Stability against breakup of charges (+1, −1, −3, +3) of masses (3, 3, 1.5, 1)

Four point charges move in continuous three-dimensional space, with H = Σ pᵢ²/2mᵢ + Σᵢ<ⱼ qᵢqⱼ/rᵢⱼ and ħ = 1. Particles 1 to 4 have charges +1, −1, −3, +3 and masses 3, 3, 1.5, 1. E is the bottom of the spectrum, at zero total momentum. Labels such as 12 name groups of particles. Is there a bound state, and by how much?

All bounds are rounded outwards (lower ones down, upper ones up). Percentages come from the printed numbers and, except the first trial function's, are rounded down.

By the HVZ theorem the continuum starts at the lowest breakup into two fragments. A trial energy proves binding only against lower bounds on those. A fragment with no attraction counts as 0, and a pair with attraction −g/r and ν = 1/mᵢ + 1/mⱼ has −g²/(2ν). Triples are bounded below by a verified local energy (Barta) or by their pairs. Upper bounds come from Gaussians or from their own breakups. Rounded outwards:
12: g = 1, ν = 2/3, energy −0.75
13: g = 3, ν = 1, energy −4.5
24: g = 3, ν = 4/3, energy −3.375
34: g = 9, ν = 5/3, energy −24.3
123: [−4.50752, −4.50000], not shown to be below its pair 13
124: [−3.38104, −3.37500], not shown to be below its pair 24
134: [−24.34112, −24.30000], not shown to be below its pair 34
234: [−24.34336, −24.30000], not shown to be below its pair 34

The breakups are:
fragments | their charges | energy
12 + 34 | 0, 0 | −25.05
234 + 1 | −1, +1 | [−24.34336, −24.30000]
134 + 2 | +1, −1 | [−24.34112, −24.30000]
13 + 24 | −2, +2 | −7.875
123 + 4 | −3, +3 | [−4.50752, −4.50000]
124 + 3 | +3, −3 | [−3.38104, −3.37500]
14 + 23 | +4, −4 | 0
The lowest is 12 + 34.

A first trial function is exp(−Σ aᵢⱼrᵢⱼ²), with a₁₂ = 0.63, a₁₃ = 0.017, a₂₄ = 0.0097, a₃₄ = 8.2 and the rest zero. Its kinetic energy is (3/2)Σaν ≈ (3/2)(0.63 × 2/3 + 0.017 × 1 + 0.0097 × 4/3 + 8.2 × 5/3) ≈ 21.17. Each ⟨1/r⟩ is √(8/(πΩ)), where Ω is the pair's resistance in a network of conductances aᵢⱼ: Ω₁₂ = 1.572, Ω₁₃ = 37.68, Ω₁₄ = 37.71, Ω₂₃ = 38.11, Ω₂₄ = 38.14, Ω₃₄ = 0.1219. The potential energy is −1.273 − 3 × 0.2600 + 3 × 0.2599 + 3 × 0.2585 − 3 × 0.2584 − 9 × 4.571 ≈ −42.41. The total, about −21.24, is 15% short of −25.05000.

Sums of such Gaussians, with every aᵢⱼ locally optimized as a random search adds terms, under a growing cap on their widths, give in ball arithmetic the upper bounds U. Margins are relative, and rounded down.
Gaussians | U | margin below −25.05000 | seconds
1 | −21.257 | −15.2% | 0.05
3 | −24.785 | −1.06% | 0.2
8 | −25.009 | −0.164% | 0.5
20 | −25.04783 | −0.00867% | 1.2
60 | −25.04928 | −0.00288% | 3.0
200 | −25.04952 | −0.00192% | 9.9

The best U stays 4.8×10⁻⁴ above the fragments' upper bound, with ⟨r₁₄⟩ = 49 in the last trial state. So no binding is found, though these bounds don't exclude it. A separate splitting of H into triples gives E ≥ −25.127, so the binding energy is at most 0.0770.